Seven quantum particles joined as a network of 15 bonds: bounds from springs

Seven distinguishable particles of mass 1, except that numbers 1 and 2 have mass 10, move in the one-dimensional continuum at zero total momentum. They are bonded along 12, 14, 16, 17, 24, 26, 27, 35, 37, 45, 46, 47, 56, 57, 67, and H = Σpᵢ²/2mᵢ + Σ_bonds v(r), with ħ = 1. Bound the ground-state energy E for v = ln r and v = r.

Bounds are rounded outwards (lower ones down, upper ones up), and the constants in their formulas in the safe direction. Percentages come from the printed numbers.

If the kinetic energy is at least Σap², with each p conjugate to its bond, then E is at least the sum of the lowest levels e(a) of ap² + v. The naive split divides each particle's 1/2m equally among its bonds. Any springs kr²/2 on the bonds give a split that wastes nothing: if their ground state has ⟨r²⟩ = (1/2)D on a bond, then a = kD²/2 and p = Σₗ⟨rₗ·r⟩pₗ/⟨r²⟩ (optimized Hall–Post). In the tables D, a and e are rounded down in turn, and sums count each bond of a row. For k = 1 the normal modes' z = ω² solve (2z − 1)(z − 1)(2z − 11)(z − 6)(5z² − 49z + 100) = 0, and are 0.500, 1, 2.90, 5.50, 6, 6.90, so Σω = ΣD ≈ 10.83.
bonds | naive a | D | a
12 | 1/80 + 1/80 = 1/40 | 0.28284 | 0.03999
14, 16, 24, 26 | 1/80 + 1/10 = 9/80 | 0.58384 | 0.17043
17, 27 | 1/80 + 1/12 = 23/240 | 0.56192 | 0.15787
35 | 1/4 + 1/8 = 3/8 | 1.06015 | 0.56195
37 | 1/4 + 1/12 = 1/3 | 1.02001 | 0.52021
45, 56 | 1/10 + 1/8 = 9/40 | 0.88257 | 0.38946
46 | 1/10 + 1/10 = 1/5 | 0.81649 | 0.33332
47, 67 | 1/10 + 1/12 = 11/60 | 0.79517 | 0.31614
57 | 1/8 + 1/12 = 5/24 | 0.83702 | 0.35030

For v = ln r, scaling gives e(a) ≥ −0.529838 + (ln a)/2. The best springs obey k ∝ 1/D, solved by iteration (0.06 s) and rounded.
bond | naive e | e at k = 1 | tuned k | D | a | e
12 | −2.3743 | −2.1395 | 1 | 0.3615 | 0.0653 | −1.8943
14 (×4) | −1.6223 | −1.4146 | 0.35 | 1.0336 | 0.1869 | −1.3685
17 (×2) | −1.7025 | −1.4529 | 0.36 | 1.0013 | 0.1804 | −1.3862
35 | −1.0203 | −0.8181 | 0.13 | 2.7977 | 0.5087 | −0.8678
37 | −1.0792 | −0.8566 | 0.14 | 2.5978 | 0.4723 | −0.9050
45 (×2) | −1.2757 | −1.0014 | 0.19 | 1.9363 | 0.3561 | −1.0462
46 | −1.3346 | −1.0792 | 0.23 | 1.5911 | 0.2911 | −1.1469
47 (×2) | −1.3781 | −1.1057 | 0.23 | 1.5621 | 0.2806 | −1.1653
57 | −1.3142 | −1.0544 | 0.19 | 1.8785 | 0.3352 | −1.0764
Summing over bonds gives E ≥ −22.3244 (naive), −18.7262 (k = 1) and −18.5598 (tuned k). Parabolas α + 30.5 kr²/2 that touch v lie above it, so envelope theory gives Σα + (1/2)Σω ≤ −23.3128 + 2.7172 × √30.5, and E ≤ −8.3065. A Gaussian with variances sD has ⟨H⟩ ≤ 0.67928/s + 7.5 ln s − 7.3228, so E ≤ −17.8349 at s = 0.0906. Write it as exp(−ρ²/4s). Any function of this hyperradius ρ sees at most −0.45286∇² + 15 ln ρ − 19.442 in 6 dimensions, the operator that reproduces those terms, so E ≤ −18.0280.
Thus −18.5598 ≤ E ≤ −18.0280. Relative to ⟨T⟩ = 7.5, the three splits fall short by 57%, 9.3% and 7.1%, and the envelope misses by 130%. Tuning the springs closes 24% of the gap left at k = 1.

For v = r, scaling gives e(a) ≥ 1.01879 a^(1/3). The best springs obey k ∝ 1/√D, solved by iteration (0.06 s) and rounded.
bond | naive e | e at k = 1 | tuned k | D | a | e
12 | 0.2978 | 0.34839 | 1 | 0.31662 | 0.05012 | 0.37562
14 (×4) | 0.4918 | 0.56485 | 0.66 | 0.73561 | 0.17857 | 0.57370
17 (×2) | 0.4662 | 0.55061 | 0.67 | 0.70838 | 0.16810 | 0.56226
35 | 0.7346 | 0.84071 | 0.45 | 1.55386 | 0.54325 | 0.83128
37 | 0.7063 | 0.81936 | 0.46 | 1.47497 | 0.50037 | 0.80881
45 (×2) | 0.6196 | 0.74399 | 0.51 | 1.21175 | 0.37442 | 0.73429
46 | 0.5957 | 0.70638 | 0.54 | 1.07520 | 0.31213 | 0.69108
47 (×2) | 0.5787 | 0.69402 | 0.55 | 1.04781 | 0.30192 | 0.68346
57 | 0.6039 | 0.71817 | 0.52 | 1.15702 | 0.34806 | 0.71664
Summing over bonds gives E ≥ 8.2345 (naive), 9.66965 (k = 1) and 9.67825 (tuned k). Parabolas α + 3.42 kr²/2 that touch v lie above it, so envelope theory gives Σα + (1/2)Σω ≤ 3.7683 + 4.0783 × √3.42, and E ≤ 11.3104. A Gaussian with variances sD has ⟨H⟩ ≤ 1.0196/s + 11.569 √s, so E ≤ 9.7300 at s = 0.314. Functions of its hyperradius see at most −0.67974∇² + 4.9231 ρ in 6 dimensions, so E ≤ 9.7138.
Thus 9.67825 ≤ E ≤ 9.7138. Relative to the best upper bound, the three splits fall short by 15%, 0.45% and 0.37%, and the envelope misses by 16%. Tuning the springs closes 19% of the gap left at k = 1.